Which solvable potential comes closest to the exponential-cosine screened Coulomb potential?

In the continuum in three dimensions, H = −½∇² + V(r) in atomic units, with V(r) = −e^(−0.02r) cos(0.02r)/r. With n radial nodes, bound the levels (n = 0, ℓ = 3), (n = 1, ℓ = 2), (n = 0, ℓ = 4) and (n = 3, ℓ = 0) by pointwise comparison with solvable potentials. Errors, in brackets, are relative to the binding energy.

Bounds are rounded outwards (lower ones down, upper ones up). Errors and the gap come from the printed numbers.

Let U be V plus the centrifugal term. If U − W ≥ c everywhere, min–max puts each level above c plus W's level, and U − W ≤ c puts it below. Each c is proved in interval arithmetic, for rounded parameters. Only some of the forms tried are listed. On each side the last is the best, leaving aside any that barely improves on a simpler one. Errors are measured from the middle of the node count's interval.

For n = 0, ℓ = 3, U = −e^(−0.02r) cos(0.02r)/r + 6/r², and a validated node count gives −0.0120382 < E < −0.0120381.
- The Eckart form, W = ½[s(s − 1)α²/sinh²(αr) − bα coth(αr)], has the level ½[−b²/(2n + 2s)² − α²(n + s)²] if b > 2α(n + s)². With α = 0.026, s = 4 and b = 2.08: W = 0.004056/sinh²(0.026r) − 0.02704 coth(0.026r) and U − W ≥ 0.026932, tightest at r ≈ 16. Adding ½[−(2.08/8)² − 0.104²] ≈ −0.039208 gives E ≥ −0.01228 (2.0%).
- The Coulomb form, W = ½[s(s − 1)/r² − b/r], has the level ½[−b²/(2n + 2s)²]. With s = 4 and b = 1.96: W = 6/r² − 0.98/r and U − W ≤ 0.018176, tightest at r ≈ 17. Adding ½[−(1.96/8)²] ≈ −0.030013 gives E ≤ −0.01183 (1.7%).
- Eckart, with α = 0.018, s = 4.02 and b = 2.04: W = 0.0019667448/sinh²(0.018r) − 0.01836 coth(0.018r) and U − W ≤ 0.0228086, tightest at r ≈ 11. Adding ½[−(2.04/8.04)² − 0.07236²] ≈ −0.0348078 gives E ≤ −0.011999 (0.33%).
- From above, the search found no gain from moving s away from 4 in the Coulomb form.
The gap is 2.3%. This is how far the two best curves lie from U:
r | 8 | 12 | 18 | 25 | 34
probability inside r | 2% | 14% | 51% | 85% | 98%
Eckart, below | 0.001120 | 0.000181 | 0.000023 | 0.000322 | 0.000816
Eckart, above | 0.000030 | 0.000002 | 0.000023 | 0.000065 | 0.000191

For n = 1, ℓ = 2, U = −e^(−0.02r) cos(0.02r)/r + 3/r², and a validated node count gives −0.0123103 < E < −0.0123102.
- Eckart, with α = 0.024, s = 3 and b = 2.05: W = 0.001728/sinh²(0.024r) − 0.0246 coth(0.024r) and U − W ≥ 0.0246, tightest at r ≈ 14 and ∞. Adding ½[−(2.05/8)² − 0.096²] ≈ −0.03744003 gives E ≥ −0.01285 (4.4%).
- Coulomb, with s = 3 and b = 1.96: W = 3/r² − 0.98/r and U − W ≤ 0.018176, tightest at r ≈ 17. Adding ½[−(1.96/8)²] ≈ −0.030013 gives E ≤ −0.01183 (3.9%).
- Eckart, with α = 0.018, s = 3.01 and b = 2.02: W = 0.0009801162/sinh²(0.018r) − 0.01818 coth(0.018r) and U − W ≤ 0.0220739, tightest at r ≈ 26. Adding ½[−(2.02/8.02)² − 0.07218²] ≈ −0.0343243 gives E ≤ −0.012250 (0.49%).

For n = 0, ℓ = 4, U = −e^(−0.02r) cos(0.02r)/r + 10/r², and a validated node count gives −0.0017102 < E < −0.0017101.
- Eckart, with α = 0.032, s = 5 and b = 2.26: W = 0.01024/sinh²(0.032r) − 0.03616 coth(0.032r) and U − W ≥ 0.03616, tightest at r ≈ 24 and ∞. Adding ½[−(2.26/10)² − 0.16²] ≈ −0.038338 gives E ≥ −0.00218 (27%).
- The Pöschl–Teller form, W = ½[α²s(s − 1)/sinh²(αr) − α²b(b + 1) sech²(αr)], has the level ½[−α²(b − s − 2n)²] if b > s + 2n. With α = 0.047, s = 3.55 and b = 4.86: W = 0.00999848625/sinh²(0.047r) − 0.0314557182 sech²(0.047r) and U − W ≥ −0.000004, tightest at r ≈ 16, 30 and ∞. Adding ½[−(0.047·1.31)²] ≈ −0.001895 gives E ≥ −0.00190 (11%).
- Pöschl–Teller, with α = 0.047, s = 5 and b = 6.53: W = 0.02209/sinh²(0.047r) − 0.05430925905 sech²(0.047r) and U − W ≤ 0.001722, tightest at r ≈ 27 and 82. Adding ½[−(0.047·1.53)²] ≈ −0.002586 gives E ≤ −0.00086 (50%).
- Coulomb, with s = 5 and b = 1.87: W = 10/r² − 0.935/r and U − W ≤ 0.016119, tightest at r ≈ 26. Adding ½[−(1.87/10)²] ≈ −0.017485 gives E ≤ −0.00136 (20%).
- Eckart, with α = 0.023, s = 5.12 and b = 2.19: W = 0.0055794688/sinh²(0.023r) − 0.025185 coth(0.023r) and U − W ≤ 0.0281124, tightest at r ≈ 37. Adding ½[−(2.19/10.24)² − 0.11776²] ≈ −0.0298033 gives E ≤ −0.001690 (1.2%).

For n = 3, ℓ = 0, U = −e^(−0.02r) cos(0.02r)/r, and a validated node count gives −0.012572 < E < −0.012571.
- Eckart, with α = 0.023, s = 1 and b = 2.04: W = −0.02346 coth(0.023r) and U − W ≥ 0.023449, tightest at r ≈ 13 and 270. Adding ½[−(2.04/8)² − 0.092²] ≈ −0.036745 gives E ≥ −0.01330 (5.8%).
- Coulomb, with s = 1 and b = 1.96: W = −0.98/r and U − W ≤ 0.018176, tightest at r ≈ 17. Adding ½[−(1.96/8)²] ≈ −0.030013 gives E ≤ −0.01183 (5.9%).
- Eckart, with α = 0.017, s = 1 and b = 2: W = −0.017 coth(0.017r) and U − W ≤ 0.021091, tightest at r ≈ 26. Adding ½[−(2/8)² − 0.068²] ≈ −0.033562 gives E ≤ −0.01247 (0.81%).

By these comparisons, the step from (n = 3, ℓ = 0) up to (n = 1, ℓ = 2) is between −0.0004 and 0.0011, which leaves their order open.